A moment bootstrap for the spinless t–V model on the triangular bilayer at n = 1/2

Spinless fermions move on an infinite two-dimensional lattice with sites A and B in each cell. Each cell's bonds, with the far end's cell offset in brackets, are of two types:
  α: A–A(1,0), B–B(1,0), A–A(0,1), B–B(0,1), A–A(1,1), B–B(1,1), with t = 1
  β (between the layers): A–B, with t = 1.5
Each site has seven bonds.

  H = Σ_bonds [−t T_ij + V q_i q_j],

with T_ij = c†_i c_j + h.c. and q_i = n_i − ½. Here V = 1. There are n = 1/2 fermions per site, or 1 per cell, and e is the ground-state energy per site. Which families of operators raise the lower bound on e most?

Bounds on e are rounded outwards (lower ones down, upper ones up), and a tiny safety margin can shift even round values. Gaps and percentages come from the rounded bounds.

For any operators O_a, the matrix ⟨O_a† O_b⟩ is positive semidefinite. The expectation values (moments) of a ground state averaged over the symmetries of H obey this. So the least energy of all symmetric moments that do, and that have the given density, is a lower bound, which a sum of squares certifies. Sites are named by position, so B10 is site B of cell (1,0). The equation of motion
  [c(A11), H] = −[c(A00) + c(A01) + c(A10) + c(A12) + c(A21) + c(A22)] − 1.5 c(B11) + [q(A00) + q(A01) + q(A10) + q(B11) + q(A12) + q(A21) + q(A22)] c(A11)
suggests which O to try.

Positive density matrices on single bonds, kept throughout, give e ≥ −4.6251. At that optimum the amplitudes g = ⟨c†_i c_j⟩ around a site have Σg² = 7 × 0.500² ≈ 1.750, above Pauli's limit ⟨n⟩(1 − ⟨n⟩) = 0.500 × 0.500 ≈ 0.250. Operators are taken from windows: those of radius 0 to 2, counted in bonds, around the sites A00 A01 A02 A11 A12 hold 5, 21 and 49 sites. Taking as O every c_i and c†_i in the largest window gives −2.0546. With windows of radius 0, 1 and 2 this bound is −2.9667, −2.1286 and −2.0546.

Upper bounds come from trial states. Uncorrelated sites, filled at random, have energy 0. A Hartree–Fock state with about equal densities on all sites gives e ≤ −1.2232. Separate strips holding 17/21 of the bonds, in matrix-product states of bond dimension 50, give e ≤ −1.1277. A gap is the distance from a lower bound to −1.2232, relative to the energy 1.2232 gained over the uncorrelated sites.

Each round now tries every remaining family and keeps the best. One-site operators fill the window of radius 2, and the others that of radius 1, which has 46 bonds. Here a pair i, j is a bond; l is two bonds from i. Adjoints are included. The 6-site ρ is the density matrix of the sites A00 B00 A01 B01 A11 B11. A ground state also has ⟨[H, O]⟩ = 0, which is tried for number-conserving O of low degree whose equation needs no new moments. Trials above a size limit were skipped. Each entry is the rise of the rounded lower bound, in percent of the distance 0.8314 from −2.0546 to the upper bound, and 0 stands for anything under 0.05.
family | new moments at first | round 1 | round 2
{n_i, c†_i c_j} | 175 | 62.8 | 1.4
c_i c_j | 54 | 41.5 | 0
q_i c_j | 260 | 83.2 | kept
q_i q_j | 54 | 60.1 | 0
c_i c_l | 185 | 0 | 0
q_i c_l | 801 | 38.6 | not tried
6-site ρ | 61 | 63.7 | 0.3
⟨[H, O]⟩ = 0 | 0 | no equations | no equations
Most of what 6-site ρ offered in round 1 is also supplied by q_i c_j. Most of what {n_i, c†_i c_j} offered in round 1 is also supplied by q_i c_j.

In the ladder each row adds to those above it. The last columns are some uncertified means at one optimum. Sums and limits use their unrounded values.
added | moments | largest matrix | seconds for this solve alone | lower bound | gap | T_ij on α | q_i q_j on α | T_ij on β | q_i q_j on β | Σg² | Pauli's limit
bonds only | 5 | 2 | <0.1 | −4.6251 | 278% | 1.000 | −0.250 | 1.000 | −0.250 | 1.750 | 0.250
c_i | 30 | 49 | <0.1 | −2.0546 | 68% | 0.295 | −0.250 | 0.393 | −0.250 | 0.169 | 0.250
q_i c_j | 290 | 141 | 1 | −1.3632 | 11% | 0.273 | −0.063 | 0.401 | −0.108 | 0.152 | 0.250
{n_i, c†_i c_j} | 454 | 142 | 1 | −1.3519 | 11% | 0.278 | −0.058 | 0.394 | −0.098 | 0.155 | 0.250
all the others at once | 2173 | 293 | 29 | −1.3292 | 8.7% | 0.280 | −0.051 | 0.395 | −0.084 | 0.156 | 0.250

From the bound −1.3519 after round 2, leaving out c_i costs 0.3195; q_i c_j costs 0.1804; {n_i, c†_i c_j} costs 0.0113.

The gap 0.1060 of the best bound splits among the terms of H by the difference of their uncertified means:
term | coefficient per site | mean in the bound | in the best trial state | part of the gap
T_ij on α bonds | −3 | 0.27969 | 0.27840 | 0.0039
q_i q_j on α bonds | 3 | −0.05061 | −0.01938 | 0.0937
T_ij on β bonds | −0.75 | 0.39523 | 0.41168 | −0.0123
q_i q_j on β bonds | 0.5 | −0.08361 | −0.04237 | 0.0206
These approximate parts add up to 0.1059.

Result: −1.3292 ≤ e ≤ −1.2232, a gap of 8.7%.